Boundary terms in a cluster bound for the infinite-U Hubbard model on the distorted diamond chain at n = 5/6

Spin-½ electrons move on an infinite one-dimensional lattice with sites A, B and C in each cell, and the operators c are projected so that no site is doubly occupied. Each cell's bonds, with the far end's cell offset in brackets, are of two types:
  α (strong sides): A–B, C–A(1), with t = 1
  β (weak sides): A–C, B–A(1), with t = 0.5
Coordination numbers are 4 for A, and 2 for B and C.

  H = −Σ_bonds t T_ij,

with T_ij = Σ_σ (c†_iσ c_jσ + h.c.) and n_i = n_i↑ + n_i↓. There are n = 5/6 electrons per site, or 5/2 per cell, and e is the ground-state energy per site.

Take the cluster A0 B0 C0 A1 B1 C1 A2 B2, with sites numbered 1 to 8 in that order. Sites are named by position, so B1 is site B of cell 1. Which equalities between the means of equivalent operators raise its lower bound on e most, starting from equal weights?

Bounds are rounded outwards (lower ones down, upper ones up). Gaps and percentages come from the printed numbers.

Averaging a ground state over the lattice's symmetries keeps its energy and gives equivalent terms equal means. The equivalent sites are B ~ C. So if a cluster operator h has the same total coefficient, for each type of term, as one cell of H − μ Σ n_i, then 3e − 2.5μ = ⟨h⟩, which is at least the lowest level λ of h over all sectors of particle number and Sᶻ. Each bound has its own best μ, and a cluster's means refer to a mixture of the lowest states of h with the right density. The cluster has the bonds α 12 34 45 67 78, β 13 24 46 57. Equal weights give
  h = −0.4(T_12 + T_34 + T_45 + T_67 + T_78) − 0.25(T_13 + T_24 + T_46 + T_57) − μ[(1/3)(n_1 + n_4 + n_7) + 0.4(n_2 + n_3 + n_5 + n_6 + n_8)],
and e ≥ −0.34192 at μ ≈ 1.53. The largest sector has 560 states. Some of the means that should agree are (uncertified)
  T_12 0.203, T_34 0.430, T_45 0.414, T_67 0.402, T_78 0.314;
  T_13 0.229, T_24 0.371, T_46 0.345, T_57 0.337;
  n_1 0.902, n_4 0.655, n_7 0.712;
  n_2 0.894, n_3 0.862, n_5 0.848, n_6 0.842, n_8 0.913.

Upper bounds come from trial states. Uncorrelated sites, filled at random, have energy 0. A Fermi sea with one fixed spin direction on each site (a net spin of 0.42 per site) gives e ≤ −0.32260. Matrix-product states of bond dimension 16 and 40 give e ≤ −0.32257 and −0.32260, the last with Sᶻ = 5/4 per cell. A gap is the distance from a lower bound to −0.32260, relative to the energy 0.32260 gained over the uncorrelated sites.

If operators F and G are equivalent in the lattice, a multiple of F − G may be added to h, and the best one forces ⟨F⟩ = ⟨G⟩. We write S_i for the spin at i. For the five types of operator whose means disagree most, among simple ones on up to three orbitals, imposing just the most violated relation gives
  n_1 n_2 − n_4 n_5, with mean 0.282: e ≥ −0.33868;
  n_1 n_2 n_3 − n_4 n_5 n_6, with mean 0.263: e ≥ −0.33959;
  n_1 − n_4, with mean 0.247: e ≥ −0.33655;
  S_2·S_3 − S_5·S_6, with mean 0.246: e ≥ −0.34186;
  n_1 n_3 − n_4 n_6, with mean 0.241: e ≥ −0.33862.
Each step below makes such trials and keeps the best, reoptimizing all coefficients. An arrow is a translation, and ~ another symmetry.
step | F | G | their sites | ⟨F⟩, ⟨G⟩ before | both after | lower bound | its rise as a share of the starting gap
1 | n_1 | n_4 | A0 → A1 | 0.902, 0.655 | 0.763 | −0.33655 | 28%
2 | n_4 S_1·S_3 | n_1 S_2·S_4 | A1 A0 C0 ~ A0 B0 A1 | 0.104, −0.018 | 0.103 | −0.33654 | 0.1%
3 | S_3·S_5 | S_6·S_8 | C0 B1 → C1 B2 | 0.184, −0.084 | 0.184 | −0.33654 | 0%
4 | n_8 T_67 | n_6 T_78 | B2 C1 A2 ~ C1 A2 B2 | 0.383, 0.280 | 0.334 | −0.33532 | 6.3%
5 | n_4 T_13 | n_7 T_46 | A1 A0 C0 → A2 A1 C1 | 0.337, 0.255 | 0.285 | −0.33450 | 4.2%
6 | n_1 n_3 n_6 | n_2 n_5 n_7 | A0 C0 C1 ~ B0 B1 A2 | 0.567, 0.498 | 0.538 | −0.33397 | 2.7%
7 | n_5 T_48 | n_2 T_15 | B1 A1 B2 → B0 A0 B1 | 0.229, 0.177 | 0.189 | −0.33375 | 1.1%
8 | T_16 | T_27 | A0 C1 ~ B0 A2 | 0.141, 0.093 | 0.101 | −0.33357 | 0.9%
9 | S_1·S_2 | S_7·S_8 | A0 B0 → A2 B2 | 0.153, 0.074 | 0.141 | −0.33342 | 0.8%

Steps 2, 3, 4, 5, 6, 7, 8 and 9 bring in operators that h did not contain. Rounded to three decimals, the final certificate, at μ = 1.606, adds to h
  0.178(n_1 − n_4) + 0.033(n_4 S_1·S_3 − n_1 S_2·S_4) + 0.013(S_3·S_5 − S_6·S_8) + 0.137(n_8 T_67 − n_6 T_78) + 0.095(n_4 T_13 − n_7 T_46) + 0.057(n_1 n_3 n_6 − n_2 n_5 n_7) + 0.03(n_5 T_48 − n_2 T_15) + 0.026(T_16 − T_27) + 0.014(S_1·S_2 − S_7·S_8).
With 0, 1, 2, … electrons the lowest levels are about 0.00, −1.46, −2.66, −3.58, −4.30, −4.87, −5.015, −5.015, −4.86. The proved minimum gives e ≥ [−5.01540 + 1.606 × 2.5]/3 ≥ −0.33347. A separate certificate, not shown, has less rounded coefficients, and its own minimum over all particle numbers gives −0.33342.

Optimizing the weights of H's terms imposes 13 relations and gives −0.33272. Whole families add next to nothing to that. The trials were of T_ij, n_i n_j, S_i·S_j and n_k n_i n_j, each alone, and of those on two orbitals together.

The gap 0.01012 of the best bound splits among the terms of H by the difference of their uncertified means:
term | coefficient per site | mean in the bound | in the best trial state | part of the gap
T_ij on α bonds | −2/3 | 0.34283 | 0.33955 | 0.0022
T_ij on β bonds | −1/3 | 0.31247 | 0.28871 | 0.0079

Result: −0.33272 ≤ e ≤ −0.32260, a gap of 3.1%. The lower bound comes from optimizing the weights of H's terms, by a separate certificate that is not shown.